Anisotropic two-photon Rabi model: lowest level of a sector

A doublet (σz = ±1, σ₊ = σ₋† = |↑⟩⟨↓|) couples to an untruncated oscillator a. In units of a's quantum,
H = a†a + 0.25σz + 0.6(a²σ₊ + a†²σ₋) + 0.2(a†²σ₊ + a²σ₋).
Enclose the lowest energy E among the states that H connects to |1,↓⟩ (one quantum).

Bounds are rounded outwards (lower ones down, upper ones up). Gaps, misses and percentage errors come from the printed numbers.

a²σ₊ annihilates |1,↓⟩, and a†²σ₊ and a†²σ₋ alternately generate |1,↓⟩, |3,↑⟩, |5,↓⟩, |7,↑⟩, |9,↓⟩, …. In this chain d(n) = ⟨n|H|n⟩ and β(n) = ⟨n−1|H|n⟩², counting sites from 0.
|4j+1,↓⟩: d(2j) = (4j+1) − 0.25 = 4j + 0.75, β(2j) = 0.36(4j+1)(4j).
|4j+3,↑⟩: d(2j+1) = (4j+3) + 0.25 = 4j + 3.25, β(2j+1) = 0.04(4j+3)(4j+2).
Thus d = 0.75, 3.25, 4.75, 7.25, 8.75, 11.25, 12.75, 15.25, … and β = 0, 0.24, 7.2, 1.68, 25.92, 4.4, 56.16, 8.4, ….

For any weight q > 0, a link can lower the energy by at most qψ(n)² + (β/q)ψ(n−1)², by a completed square. So H ≥ diag R, with R(n) = d(n) − q(n) − β(n+1)/q(n+1) and q(0) = 0. The weights q(2j) = 0.64(4j+1) and q(2j+1) = 0.2(4j+3) give, for n ≥ 1,
R(2j) = 4j + 0.75 − 0.64(4j+1) − 0.2(4j+2) = 0.64j − 0.29,
R(2j+1) = 4j + 3.25 − 0.2(4j+3) − 0.5625(4j+4) = 0.95j + 0.4.
So R = 0.35, 0.4, 0.35, 1.35, 0.99, … and E ≥ R(0) = 0.35.

Now keep sites 0 to 7 exact. For the tail, q(2j) = 0.8(4j+1) and q(2j+1) = 0.4(4j+3) give, for n ≥ 1,
R(2j) = 4j + 0.75 − 0.8(4j+1) − 0.1(4j+2) = 0.4j − 0.25,
R(2j+1) = 4j + 3.25 − 0.4(4j+3) − 0.45(4j+4) = 0.6j + 0.25.
Beyond site 7, R(n) ≥ R(8) = 1.35 ≥ x = 0.4732, so there the pivots of H − x, eliminated inwards by p(n) = d(n) − x − β(n+1)/p(n+1), are at least q(n). From q(8) = 13.6, rounding down:
p(7): 14.7768 − 97.92/13.6 → 7.5768
p(6): 12.2768 − 8.4/7.5768 → 11.1681
p(5): 10.7768 − 56.16/11.1681 → 5.7481
p(4): 8.2768 − 4.4/5.7481 → 7.5113
p(3): 6.7768 − 25.92/7.5113 → 3.3259
p(2): 4.2768 − 1.68/3.3259 → 3.7716
p(1): 2.7768 − 7.2/3.7716 → 0.8677
p(0): 0.2768 − 0.24/0.8677 → 0.0002
All are positive, so E ≥ 0.4732. The state ψ = (200, −113, 80, −31, 21, −7, 5, −1) has Σψ² = 60646 and Σdψ² = 30000 + 41499.25 + 30400 + 6967.25 + 3858.75 + 551.25 + 318.75 + 15.25 = 113610.5, and the links subtract 2(22600√0.24 + 9040√7.2 + 2480√1.68 + 651√25.92 + 147√4.4 + 35√56.16 + 5√8.4) ≥ 84884.9, so ⟨H⟩ ≤ (113610.5 − 84884.9)/60646 ≤ 0.4737.

The coupling lowers the level by S = d(0) − E ≈ 0.277. Each row is a separate certificate, whose pivots keep more digits than the worked ones.
last site kept | lower (pivots) | upper (chain cut there) | gap/S | time
1 | 0.15 (tail) | 0.66 | 1.8 | 3 ms
3 | 0.470 | 0.499 | 0.10 | 4 ms
5 | 0.4729 | 0.4758 | 0.010 | 5 ms
7 | 0.47336 | 0.47359 | 8.3e-4 | 4 ms
10 | 0.4734046 | 0.4734072 | 9.4e-6 | 4 ms
13 | 0.473405520 | 0.473405574 | 1.9e-7 | 7 ms
(tail): set by the least R further out.

The bound 0.35 misses by 45% of S, of which 28% is ⟨R⟩ − R(0) and 72% the dropped squares. Uncertified, ⟨a†a⟩ ≈ 2.02 and ⟨σz⟩ ≈ −0.546.

Second-order perturbation theory about site 0 gives 0.75 − 0.24/2.5 ≈ 0.654, which is too high by 65% of S. Fourth order adds (0.24/2.5²)(0.24/2.5 − 7.2/4) ≈ −0.065, and the sum, 0.589, is too high by 42% of S. Without the odd links (rotating-wave approximation) the lowest level is the unpaired |1,↓⟩, at 0.75, which is too high by 100% of S.